Casimir inequalities for a spin-½ Heisenberg strip with four sites, two pentagons and one hexagon per cell

Each cell n ∈ ℤ has spins aₙ, bₙ, cₙ and dₙ of length ½ (ħ = 1), and

H = Σₙ [−aₙ·bₙ − aₙ·dₙ − bₙ·cₙ − bₙ·aₙ₊₁ − cₙ·cₙ₊₁ + dₙ·bₙ₊₁].

Bound the ground-state energy per cell, e, in exact rationals by adding angular momenta.

Bounds and percentage ranges are rounded outwards (lower ends down, upper ends up), but a fraction's decimal after ≈ is rounded to the nearest. The gap and percentages come from the printed bounds.

Averaged over n, let x = ⟨aₙ·bₙ⟩, y = ⟨aₙ·dₙ⟩, z = ⟨bₙ·cₙ⟩, u = ⟨bₙ·aₙ₊₁⟩, v = ⟨cₙ·cₙ₊₁⟩ and w = ⟨dₙ·bₙ₊₁⟩, so that e = −x − y − z − u − v + w. A block here is two groups of spins, with one coupling inside each and one between them. The pairs in a group of total length A add up to [A(A + 1) − Σs(s + 1)]/2, and groups of lengths A ≥ B have a scalar product in [−B(A + 1), AB]. A block's lowest level is a linear inequality on the means, and a linear program combines these.

Single bonds give x ≤ 1/4, y ≤ 1/4, z ≤ 1/4, u ≤ 1/4, v ≤ 1/4 and w ≥ −3/4, so e ≥ −1/4 − 1/4 − 1/4 − 1/4 − 1/4 − 3/4 = −2. Such blocks of three, four, five or six gain nothing in x, y, z, u, v and w alone.

Bring in the uncoupled p = ⟨bₙ·dₙ⟩ and q = ⟨bₙ·bₙ₊₁⟩, which must cancel in the end:
- With b₁ + d₁ of length 0 or 1, −2 a₁·(b₁ + d₁) + b₁·d₁ is at least 0 − 3/4 = −3/4 or −1 + 1/4 = −3/4, so −2x − 2y + p ≥ −3/4.
- With b₁ + b₂ of length 0 or 1, −2 a₂·(b₁ + b₂) + b₁·b₂ is at least 0 − 3/4 = −3/4 or −1 + 1/4 = −3/4, so −2x − 2u + q ≥ −3/4.
- With d₁ + b₂ of length 0 or 1, −2 b₁·(d₁ + b₂) + d₁·b₂ is at least 0 − 3/4 = −3/4 or −1 + 1/4 = −3/4, so w − 2p − 2q ≥ −3/4.
Then e = (1/4)(−2x − 2y + p) + (1/4)(−2x − 2u + q) − (1/2)y − z − (1/2)u − v + (7/8)w + (1/8)(w − 2p − 2q) ≥ −3/16 − 3/16 − 1/8 − 1/4 − 1/8 − 1/4 − 21/32 − 3/32 = −15/8 = −1.875. An optimal point is x = 1/8, y = 1/4, z = 1/4, u = 1/4, v = 1/4, w = −3/4, p = 0, q = 0.

Bring in the uncoupled r = ⟨cₙ·bₙ₊₁⟩ and t = ⟨bₙ·dₙ₊₁⟩, which must cancel in the end:
- With b₁ + b₂ + d₂ of length ½ or 3/2, −3 a₂·(b₁ + b₂ + d₂) + b₁·b₂ + b₁·d₂ + b₂·d₂ is at least −3/4 − 3/4 = −3/2 or −9/4 + 3/4 = −3/2, so −3x − 3y − 3u + p + q + t ≥ −3/2.
- With c₁ + b₂ of length 0 or 1, −2 c₂·(c₁ + b₂) + c₁·b₂ is at least 0 − 3/4 = −3/4 or −1 + 1/4 = −3/4, so −2z − 2v + r ≥ −3/4.
- With b₁ + b₂ of length 0 or 1, −2 c₁·(b₁ + b₂) + b₁·b₂ is at least 0 − 3/4 = −3/4 or −1 + 1/4 = −3/4, so −2z + q − 2r ≥ −3/4.
- b₁·d₂ ≤ ½×½, so t ≤ 1/4.
Then e = (2/9)(−3x − 3y − 3u + p + q + t) + (1/6)(−2x − 2y + p) + (1/3)(−2z − 2v + r) + (1/6)(−2z + q − 2r) − (1/3)u − (1/3)v + (29/36)w + (7/36)(w − 2p − 2q) − (2/9)t ≥ −1/3 − 1/8 − 1/4 − 1/8 − 1/12 − 1/12 − 29/48 − 7/48 − 1/18 = −65/36 ≈ −1.8056. An optimal point is x = 1/12, y = 1/4, z = 2/9, u = 1/4, v = 1/4, w = −3/4, p = −1/12, q = 1/12, r = 7/36, t = 1/4.

All two-group blocks of up to six among nine consecutive spins (ordered a₁, b₁, c₁, d₁, a₂, …), with 32 unknowns, give e ≥ −1.7380 from 14 inequalities, a separate certificate that is not printed. The uncoupled p, q, r and t were picked with hindsight, by trying subsets of the means in this program's certificate.

From above, take products of blocks in which two groups at full length are coupled to their least total spin. The projection theorem gives the moments, and a bond between blocks has their product. Periods of 1 and 2 cells were searched.
- Single spins, repeated every cell: point a₁, b₁, c₁, d₁ up. Then x = 1/4, y = 1/4, z = 1/4, u = 1/4, v = 1/4 and w = 1/4, so e ≤ −1.
- Pairs: nothing lower was found.
- Up to five spins, repeated every cell: couple a₂ + b₂ (spin 1) with d₁ to total spin ½, pointing up, so that, for example, ⟨d₁·a₂⟩ = −1/2, ⟨aᶻ₂⟩ = 1/3 and ⟨dᶻ₁⟩ = −1/6; point c₁ up. Then x = 1/4, y = −1/18, z = 1/6, u = 1/9, v = 1/4 and w = −1/2, so e ≤ −11/9 ≈ −1.2222.

Numerically, locally translation-invariant density matrices on 11 spins certify e ≥ −1.472 (0.9 s for the best cluster tried), and a matrix-product state of bond dimension 32 certifies e ≤ −1.455 (0.8 s). The gap between the rational bounds −1.7380 (from all two-group blocks) and −11/9 is 0.516, about 35% of |e| ≈ 1.455. By the numerical bounds, the rational lower bound's own error is 51 to 55% of that gap.

The matrix-product state has x = 0.1753, y = 0.1196, z = 0.1906, u = 0.1940, v = 0.2382, w = −0.5383, p = −0.0271, q = 0.0806, r = 0.1449 and t = 0.0324 (uncertified). Its excess over −65/36 is the sum of each inequality's slack times its multiplier:

inequality | slack | multiplier | product
−3x − 3y − 3u + p + q + t ≥ −3/2 | 0.1192 | 2/9 | 0.0265
−2x − 2y + p ≥ −3/4 | 0.1331 | 1/6 | 0.0222
−2z − 2v + r ≥ −3/4 | 0.0373 | 1/3 | 0.0124
−2z + q − 2r ≥ −3/4 | 0.1596 | 1/6 | 0.0266
u ≤ 1/4 | 0.0560 | 1/3 | 0.0187
v ≤ 1/4 | 0.0118 | 1/3 | 0.0039
w ≥ −3/4 | 0.2117 | 29/36 | 0.1705
w − 2p − 2q ≥ −3/4 | 0.1047 | 7/36 | 0.0204
t ≤ 1/4 | 0.2176 | 2/9 | 0.0484

These products, from the rounded means, add up to 0.3496.